Bounding an observable with 2-RDM conditions: one C–C π bond and two C–H σ bonds of the cation [C+]1=CCCC1

The cation C₅H₇⁺ (SMILES [C+]1=CCCC1, with its heavy atoms numbered from the left). Bond lengths in Å: C1–C2 1.27; C2–H6 1.07; C3–H7 1.09. We keep 6 electrons in 6 localized RHF/6-31G orbitals, and freeze the other 30. Filled in the mean field: 1 = σ(C2–H6), 2 = σ(C3–H7), 3 = π(C1–C2). Empty: 4 = π*(C1–C2), 5 = σ*(C3–H7), 6 = σ*(C2–H6).

H = Σ h_pq E_pq + ½ Σ (pq|rs)(E_pq E_rs − δ_qr E_ps), where E_pq = a_p†a_q + b_p†b_q, and a and b annihilate up and down electrons. Our bounds are for this finite model, defined by these rounded integrals, with h_pq = h_qp, (pq|rs) = (qp|rs) = (rs|pq) and all others zero. Repulsion integrals under 5 were replaced by their mean field. All energies are in millihartree.
h11 = −2827, h22 = −2509, h33 = −2342, h44 = −2110, h55 = −1598, h66 = −1834, h12 = −3, h14 = −14, h16 = −215, h23 = 59, h24 = −17, h25 = −101, h26 = −3, h34 = 242, h35 = −1, h45 = −11, h56 = −21
(11|11) = 697, (11|22) = 232, (11|33) = 366, (11|44) = 432, (11|55) = 225, (11|66) = 653, (22|22) = 687, (22|33) = 237, (22|44) = 248, (22|55) = 636, (22|66) = 223, (33|33) = 479, (33|44) = 477, (33|55) = 232, (33|66) = 345, (44|44) = 510, (44|55) = 242, (44|66) = 406, (55|55) = 640, (55|66) = 216, (66|66) = 674
(13|13) = 17, (14|14) = 36, (16|16) = 157, (25|25) = 157, (34|34) = 140, (36|36) = 10, (46|46) = 21
(11|16) = 19, (11|23) = −12, (11|24) = 14, (11|25) = 22, (11|26) = 5, (11|34) = −118, (11|35) = 8, (11|45) = −6, (22|12) = −6, (22|14) = 7, (22|16) = 29, (22|23) = 16, (22|24) = −31, (22|26) = −7, (22|34) = −28, (22|35) = −20, (22|45) = −13, (33|16) = 74, (33|23) = −8, (33|24) = 13, (33|25) = 29, (33|34) = 27, (33|35) = 17, (33|45) = 7, (44|16) = 96, (44|23) = −10, (44|24) = 16, (44|25) = 31, (44|34) = −19, (44|35) = 16, (55|12) = −5, (55|14) = 5, (55|16) = 28, (55|23) = 15, (55|24) = −27, (55|25) = −20, (55|26) = −7, (55|34) = −25, (55|35) = −22, (55|45) = −12, (66|16) = −29, (66|23) = −11, (66|24) = 13, (66|25) = 21, (66|26) = 6, (66|34) = −111, (66|35) = 7, (66|45) = −6
(13|14) = −23, (13|36) = 12, (13|46) = −16, (14|36) = −16, (14|46) = 24, (16|25) = 9, (16|34) = −36, (23|25) = −9, (23|34) = 8, (25|35) = 9, (25|45) = −11, (34|35) = 7, (34|45) = 11, (36|46) = −14

We want two-sided bounds on A = E42, the one-electron density matrix element between σ(C3–H7) and π*(C1–C2), in the lowest singlet. Which conditions matter for it? The variational 2-RDM (two-electron reduced density matrix) lower bound, or bootstrap, is a semidefinite program. Its unknowns are the one- and two-body moments (expectation values), and it minimizes ⟨H⟩ under conditions that the true state meets. The moments that it finds, the minimizer, need not be those of any state. They can be taken real, and averaged over spin rotations. We start with the sum rules ⟨N⟩ = 6, ⟨E_pq N⟩ = 6⟨E_pq⟩ and ⟨S²⟩ = 0, and with ⟨O†O⟩ ≥ 0 for every O that removes two electrons (the P condition), adds two (Q) or moves one (G). To bound A, we minimize ⟨A⟩ or ⟨−A⟩ instead, with the ceiling ⟨H⟩ ≤ −10242.83, which is just above the energy of multireference CISD (up to two electrons moved from 222000 or 220200). We build several such CI states with the help of the exact eigenvector, and pick one with a small error. At each step we try further conditions, going on to larger ones, up to a limit, if none gains much. We shortlist them by their results, and from that list keep the cheapest that narrows the range at least three quarters as much as the best. Tables also give the gain in the energy bound.

For orbital 1, say, α1 = a1†a1, β1 = b1†b1, α1′ = 1 − α1, n1 = E11, m1 = 2 − n1, S1 is its spin, and z1, s1 and d1 project on zero, single and double occupation. A configuration lists the number of electrons in each orbital. We compare with a trial state, here the lowest singlet eigenvector, at −10243.136. Its main configurations, with their weights rounded down, are 222000 95.1%, 220200 3.0%, 202020 0.78%, 022002 0.66%, 121101 0.17%, 221100 0.05%. Numbers are computed in floating point unless they are called proved. Proved bounds are rounded outwards. Unproved energies and gains can be off by 1 in their last digit, as we round them so that they add up. Working uses the printed numbers, an expectation value given without working uses the unrounded moments, and a 0 may be a small number rounded.

The trial state has ⟨A⟩ = −0.0021. Adding λA to H, made Hermitian, would change its energy by λ⟨A⟩ − ½χλ² to second order, with χ = 1.38 per hartree. So actual states with a small extra energy g can shift ⟨A⟩ by about √(2χg). P, Q and G bound the energy by −10245.179, which is g = 2.349 below the ceiling, and that suggests a range of ±0.0805. Diagonalizing H + λA for all λ shows that actual singlet states within that g shift it by −0.0807 and +0.0804 at most.

Step 1. The range is −0.0832 to 0.0801, a width of 0.1633. We always look at the end that is further from the trial state's value. Here that is the upper end, the minimizer of ⟨−A⟩. We show a few of the moments, rounded, in units of 10⁻⁴. We mostly pick ones that differ a lot from the trial state's, or that A or a test below depends on.
moment | meaning | trial state | minimizer
m1n4 | holes in σ(C2–H6) times electrons in π*(C1–C2) | 45 | 115
m1n6 | holes in σ(C2–H6) times electrons in σ*(C2–H6) | 297 | 348
m2n4 | holes in σ(C3–H7) times electrons in π*(C1–C2) | 12 | 151
n4n5 | electrons in π*(C1–C2) times electrons in σ*(C3–H7) | 14 | 144
E42 | an electron from σ(C3–H7) to π*(C1–C2) | −21 | 801
E61² | a pair from σ(C2–H6) to σ*(C2–H6) | −1658 | −1778
E23E43 | electrons from π(C1–C2) to σ(C3–H7) and from π(C1–C2) to π*(C1–C2) | −8 | 141
Against the trial state, the minimizer changes the terms of H that move no electrons by +4.10. Among the others, it saves most on moving a pair from σ(C2–H6) to σ*(C2–H6) (−1.89), then two electrons from σ(C2–H6) and π(C1–C2) to π*(C1–C2) and σ*(C2–H6) (−0.84), then a pair from σ(C2–H6) to π*(C1–C2) (−0.57).
With K = n4 + n5 + n6 electrons excited, ⟨K(K − 1)⟩/⟨K⟩ would be 1 for double excitations alone. It is 1.04 in the trial state and 1.48 in the minimizer, whose excitations come in larger bunches.

In the first two steps we search separately for broken equations ⟨[H, E_pq]⟩ = 0, and may reserve a numbered test for one of them, even if other kinds of test promise more. To find the other numbered tests, we scan thousands of simple inequalities at the minimizer, and pick a few that it breaks, favouring short ones with a large estimated gain.

(1) An eigenstate's energy doesn't change to first order when π*(C1–C2) is rotated into σ(C3–H7), so ⟨[H, E24]⟩ = 0. We write out the commutator's largest terms, with the moments as plain numbers, and add the others last.
⟨[H, E24]⟩ = ⟨−664 E42 + 4 + 8 E43² − 140 E23E43 + 11 E52² − 18 n4 + 18 m3 + …⟩ = −664(0.0801) + 4 + 8(−0.3501) − 140(0.0141) + 11(−0.1791) − 18(0.0702) + 18(0.0667) + 0.88 ≈ −55.11, which is impossible.

Erdahl's T1 condition is ⟨O†O + OO†⟩ ≥ 0 for any sum O of products of three annihilators. The three-body terms cancel.
(2) This tests the amplitude for moving two electrons from σ(C2–H6) and π*(C1–C2) to π(C1–C2) and σ*(C2–H6) with the T1 operators u = a1b4a6, v = a1a4b6 and w = a3a6b6, writing (u,v) for ⟨u†v + vu†⟩.
(u,u) = ⟨α1β4α6 + α1′β4′α6′⟩ = ⟨½ m1 − ¼ m1n4 − ¼ m1n6 + ¼ n4n6 − ⅓ S1·S4 + ⅓ S1·S6 − ⅓ S4·S6⟩ = ½(180) − ¼(115) − ¼(348) + ¼(86) − ⅓(3) + ⅓(−3) − ⅓(−7) ≈ −3.9, which is already impossible
(v,v) = ⟨α1α4β6 + α1′α4′β6′⟩ = ⟨½ m1 − ¼ m1n4 − ¼ m1n6 + ¼ n4n6 + ⅓ S1·S4 − ⅓ S1·S6 − ⅓ S4·S6⟩ = ½(180) − ¼(115) − ¼(348) + ¼(86) + ⅓(3) − ⅓(−3) − ⅓(−7) ≈ 0.1
(w,w) = ⟨α3α6β6 + α3′α6′β6′⟩ = ⟨½ m3 + d6 − ½ m3n6⟩ = ½(667) + 83 − ½(72) = 380.5
(u,v) = ⟨−a4†b6†b4a6⟩ = ⟨⅔ S4·S6⟩ = ⅔(−7) ≈ −4.7
(u,w) = ⟨−a3†b6†b4a1⟩ = ⟨−⅓ E31E64 − ⅙ E61E34⟩ = −⅓(271) − ⅙(−154) ≈ −65
(v,w) = ⟨a3†a6†a4a1⟩ = ⟨⅙ E31E64 − ⅙ E61E34⟩ = ⅙(271) − ⅙(−154) ≈ 71
For O = 3u − 2v + w, (O,O) = 9(−3.9) + 4(0.1) + 380.5 − 12(−4.7) + 6(−65) − 4(71) ≈ −272, which is impossible. The trial state gives 68.

(3) An odd number of electrons in σ(C2–H6), π*(C1–C2) and σ*(C2–H6) leaves a net spin. With Y = m1 − n4 − n6 + 1 and T = S1 + S4 + S6, Y + 2Tz is odd, so its square is at least 1, and averaging over rotations gives 3Y² + 4T² ≥ 3.
⟨Y²⟩ = ⟨1 + 3 m1 − n4 − n6 + 2 z1 + 2 d4 + 2 d6 − 2 m1n4 − 2 m1n6 + 2 n4n6⟩ = 10000 + 3(180) − 702 − 176 + 2(88) + 2(326) + 2(83) − 2(115) − 2(348) + 2(86) = 9902
⟨T²⟩ = ⟨¾ s1 + ¾ s4 + ¾ s6 + 2 S1·S4 + 2 S1·S6 + 2 S4·S6⟩ = ¾(4) + ¾(49) + ¾(10) + 2(3) + 2(−3) + 2(−7) ≈ 33
⟨3Y² + 4T² − 3⟩ = 3(9902) + 4(33) − 30000 = −162, which is impossible. The trial state gives 0.4.

T2 is like T1, but for products of a creator followed by two annihilators. T2′ extends T2 by letting each of its two squares add its own single annihilators, on any of the same orbitals, to O. Braces limit O to some orbitals. Three sets in braces give the orbitals for each of O's three factors. The Brillouin conditions are ⟨[H, E_pq]⟩ = 0, which holds in any eigenstate.
A condition's cost is its number of Lagrange multipliers: one for an equation or inequality, and r(r + 1)/2 for each spin block with r rows, which makes 2034 for P, Q and G.
To search for good orbitals for a type of condition, we estimate the gains of many choices for the end that we look at, solve with up to three of the most promising, and list the best for that end. Other candidates may just take the orbitals of a numbered test. In all we solve with 15 conditions, and list 9.
condition | cost | energy gain | least ⟨A⟩ | greatest ⟨A⟩ | width
(2) alone | 1 | 0.404 | −0.0759 | 0.0737 | 0.1496
(3) alone | 1 | 0.078 | −0.0820 | 0.0789 | 0.1609
(1) alone | 1 | 0.000 | −0.0177 | 0.0139 | 0.0316
(2) with any coefficients | 6 | 0.441 | −0.0752 | 0.0730 | 0.1482
Brillouin conditions | 15 | 0.000 | −0.0168 | 0.0129 | 0.0297
(3) for every choice of orbitals | 20 | 0.079 | −0.0820 | 0.0789 | 0.1609
T1 on {1,4,6} | 37 | 0.556 | −0.0733 | 0.0705 | 0.1438
T2′ on {1,4} | 81 | 0.018 | −0.0829 | 0.0799 | 0.1628
T2′ on {3,4}†{6}{1,6} | 108 | 0.615 | −0.0724 | 0.0698 | 0.1422
The Brillouin conditions close 0% of the energy gap, but 82% of the range. We keep (1) alone.

Step 2. We look at the upper end, the minimizer of ⟨−A⟩.
moment | meaning | trial state | minimizer
z1 | σ(C2–H6) empty | 73 | 87
m2n4 | holes in σ(C3–H7) times electrons in π*(C1–C2) | 12 | 196
n4n5 | electrons in π*(C1–C2) times electrons in σ*(C3–H7) | 14 | 202
E42 | an electron from σ(C3–H7) to π*(C1–C2) | −21 | 139
E61² | a pair from σ(C2–H6) to σ*(C2–H6) | −1658 | −1755
⟨K(K − 1)⟩/⟨K⟩ is 1.58, against 1.04 in the trial state.

(4) The spin of σ(C2–H6) can't pair fully with π(C1–C2) and σ*(C2–H6) at once. They have spin j ≤ 1, and its product with a spin ½ is at least −(j + 1)/2. So S1·(S3 + S6) ≥ −s1.
⟨s1 + S1·S3 + S1·S6⟩ = 10 + (−7) + (−8) = −5, which is impossible. The trial state gives 2.4.

(5) This tests the amplitude for moving two electrons from σ(C2–H6) and π*(C1–C2) to π(C1–C2) and σ*(C2–H6) with the T2 operators u = b1†a1a6, v = b1†a3a4 and w = b3†a1a4.
(u,u) = ⟨α1β1′α6 + α1′β1α6′⟩ = ⟨½ m1 − z1 + ⅔ S1·S6⟩ = ½(184) − 87 + ⅔(−8) ≈ −0.3, which is already impossible
(v,v) = ⟨β1′α3α4 + β1α3′α4′⟩ = ⟨½ m3 − ¼ m1m3 + ¼ m1n4 − ¼ m3n4 + ⅓ S1·S3 + ⅓ S1·S4 + ⅓ S3·S4⟩ = ½(650) − ¼(89) + ¼(118) − ¼(1279) + ⅓(−7) + ⅓(6) + ⅓(−4) ≈ 10.8
(w,w) = ⟨α1β3′α4 + α1′β3α4′⟩ = ⟨½ m1 − ¼ m1m3 − ¼ m1n4 + ¼ m3n4 + ⅓ S1·S3 + ⅓ S1·S4 + ⅓ S3·S4⟩ = ½(184) − ¼(89) − ¼(118) + ¼(1279) + ⅓(−7) + ⅓(6) + ⅓(−4) ≈ 358
(u,v) = ⟨a1†a6†a4a3⟩ = ⟨⅙ E13E64 − ⅙ E63E14⟩ = ⅙(10) − ⅙(6) ≈ 0.7
(u,w) = ⟨−a6†b3†b1a4⟩ = ⟨−⅓ E31E64 − ⅙ E61E34⟩ = −⅓(259) − ⅙(−162) ≈ −59
(v,w) = ⟨−a3†b3†b1a1⟩ = ⟨−½ E31²⟩ = −½(81) = −40.5
For O = 6u + 2v + w, (O,O) = 36(−0.3) + 4(10.8) + 358 + 24(0.7) + 12(−59) + 4(−40.5) ≈ −463, which is impossible. The trial state gives 29.3.

We can ask that a few orbitals have a positive reduced density matrix, with only the electron numbers and spins that the other orbitals can complete. Its higher moments are new unknowns, shared with any other condition on those orbitals.
We solve with 27 conditions, and list 10. From a long list like this one we also drop some at random, but never the best of all for that end.
condition | cost | energy gain | least ⟨A⟩ | greatest ⟨A⟩ | width
(5) alone | 1 | 0.821 | −0.0157 | 0.0122 | 0.0279
(5) with any coefficients | 6 | 1.015 | −0.0153 | 0.0121 | 0.0274
density matrix of {1,4} | 15 | 0.024 | −0.0175 | 0.0137 | 0.0312
Brillouin conditions | 15 | 0.000 | −0.0168 | 0.0129 | 0.0297
T1 on {2,4,5} | 37 | 0.002 | −0.0170 | 0.0127 | 0.0297
density matrix of {1,4,6} | 105 | 1.130 | −0.0138 | 0.0108 | 0.0246
density matrix of {1,3,6} | 105 | 1.002 | −0.0152 | 0.0122 | 0.0274
T1 on {1,3,4,6} | 220 | 1.733 | −0.0103 | 0.0083 | 0.0186
T2′ on {1,3,6}†{1,4}{4,6} | 480 | 1.028 | −0.0145 | 0.0113 | 0.0258
T1 on {1,4}{3,4,6}{1,2,3,6} | 480 | 1.741 | −0.0099 | 0.0069 | 0.0168
The Brillouin conditions close 0% of the energy gap, and 6% of the range. We keep T1 on {1,3,4,6}.

Step 3. We look at the upper end, the minimizer of ⟨−A⟩.
moment | meaning | trial state | minimizer
z1 | σ(C2–H6) empty | 73 | 77
m2n4 | holes in σ(C3–H7) times electrons in π*(C1–C2) | 12 | 165
n4n5 | electrons in π*(C1–C2) times electrons in σ*(C3–H7) | 14 | 163
E42 | an electron from σ(C3–H7) to π*(C1–C2) | −21 | 83
E61E43 | electrons from σ(C2–H6) to σ*(C2–H6) and from π(C1–C2) to π*(C1–C2) | 536 | 576
⟨K(K − 1)⟩/⟨K⟩ is 1.59, against 1.04 in the trial state.

(6) This tests the amplitude for moving an electron from σ(C3–H7) to π*(C1–C2) with the T2 operators u = b2†a2a5, v = b4†a2a5 and w = b3†a2a4.
(u,u) = ⟨α2β2′α5 + α2′β2α5′⟩ = ⟨½ m2 − z2 + ⅔ S2·S5⟩ = ½(173) − 85 + ⅔(0) = 1.5
(v,v) = ⟨α2β4′α5 + α2′β4α5′⟩ = ⟨½ n5 + ¼ m2n4 − ¼ m2n5 − ¼ n4n5 + ⅓ S2·S4 + ⅓ S2·S5 + ⅓ S4·S5⟩ = ½(175) + ¼(165) − ¼(338) − ¼(163) + ⅓(−2) + ⅓(0) + ⅓(−4) = 1.5
(w,w) = ⟨α2β3′α4 + α2′β3α4′⟩ = ⟨½ m2 − ¼ m2m3 − ¼ m2n4 + ¼ m3n4 + ⅓ S2·S3 + ⅓ S2·S4 + ⅓ S3·S4⟩ = ½(173) − ¼(136) − ¼(165) + ¼(1264) + ⅓(−3) + ⅓(−2) + ⅓(−3) ≈ 325
(u,v) = ⟨b4†b2α2′ − b4†b2α5⟩ = ⟨½ E42m2 − ⅓ E42n5 − ⅙ E52E45⟩ = ½(−5) − ⅓(13) − ⅙(−4) ≈ −6.2
(u,w) = ⟨−a5†b3†b2a4⟩ = ⟨−⅓ E32E54 − ⅙ E52E34⟩ = −⅓(−115) − ⅙(16) ≈ 36
(v,w) = ⟨−a4†b4†b3a5⟩ = ⟨−½ E43E45⟩ = −½(14) = −7
For O = 11u + 7v − w, (O,O) = 121(1.5) + 49(1.5) + 325 + 154(−6.2) − 22(36) − 14(−7) ≈ −1069, which is impossible. The trial state gives 445.

(7) W = 2 S1·S3 + S1·S6 vanishes unless σ(C2–H6) has an unpaired electron. If only orbital 3 has one too, W ≥ −3/2, and if only 6 has, W ≥ −¾. If both have, W is ¾ in the quartet and −¾ ± ½√3 in the doublets. So, rounding down, W ≥ −(13/8) s1.
⟨(13/8) s1 + 2 S1·S3 + S1·S6⟩ = (13/8)(18.1) + 2(−13.7) + (−4.6) ≈ −2.59, which is impossible. The trial state gives 1.31.

Doublet or quartet limits O to that spin. A triangle inequality says that the probabilities of an occupation pattern on three spin orbitals and of its opposite have a nonnegative sum.
We solve with 15 conditions, and list 9.
condition | cost | energy gain | least ⟨A⟩ | greatest ⟨A⟩ | width
(7) alone | 1 | 0.000 | −0.0103 | 0.0082 | 0.0185
(6) alone | 1 | 0.000 | −0.0103 | 0.0073 | 0.0176
(6) with any coefficients | 6 | 0.005 | −0.0101 | 0.0073 | 0.0174
Brillouin conditions | 15 | 0.001 | −0.0099 | 0.0079 | 0.0178
T2 on {2,4} | 39 | 0.000 | −0.0103 | 0.0083 | 0.0186
(7) for every choice of orbitals | 120 | 0.000 | −0.0103 | 0.0082 | 0.0185
doublet T1 on {2,3,4,5} | 210 | 0.060 | −0.0089 | 0.0055 | 0.0144
T1 on {2,3,4,5} | 220 | 0.065 | −0.0089 | 0.0054 | 0.0143
all triangle inequalities | 440 | 0.000 | −0.0103 | 0.0083 | 0.0186
We keep doublet T1 on {2,3,4,5}.

For comparison, we add whole conditions to P, Q and G in place of ours.
condition | cost | energy gap | width | width with the Brillouin conditions too
all of T1 | 2695 | 0.104 | 0.0675 | 0.0089
all of T2′ | 30201 | 0.005 | 0.0587 | 0.0071

For the conditions that we kept, the Lagrange multipliers write A and −A as constants plus terms with nonnegative expectation values (sum-of-squares certificates, too long to print). Rounding them and the trial state, checking in exact arithmetic and rounding the result outwards proves −0.0089 ≤ ⟨A⟩ ≤ 0.0055.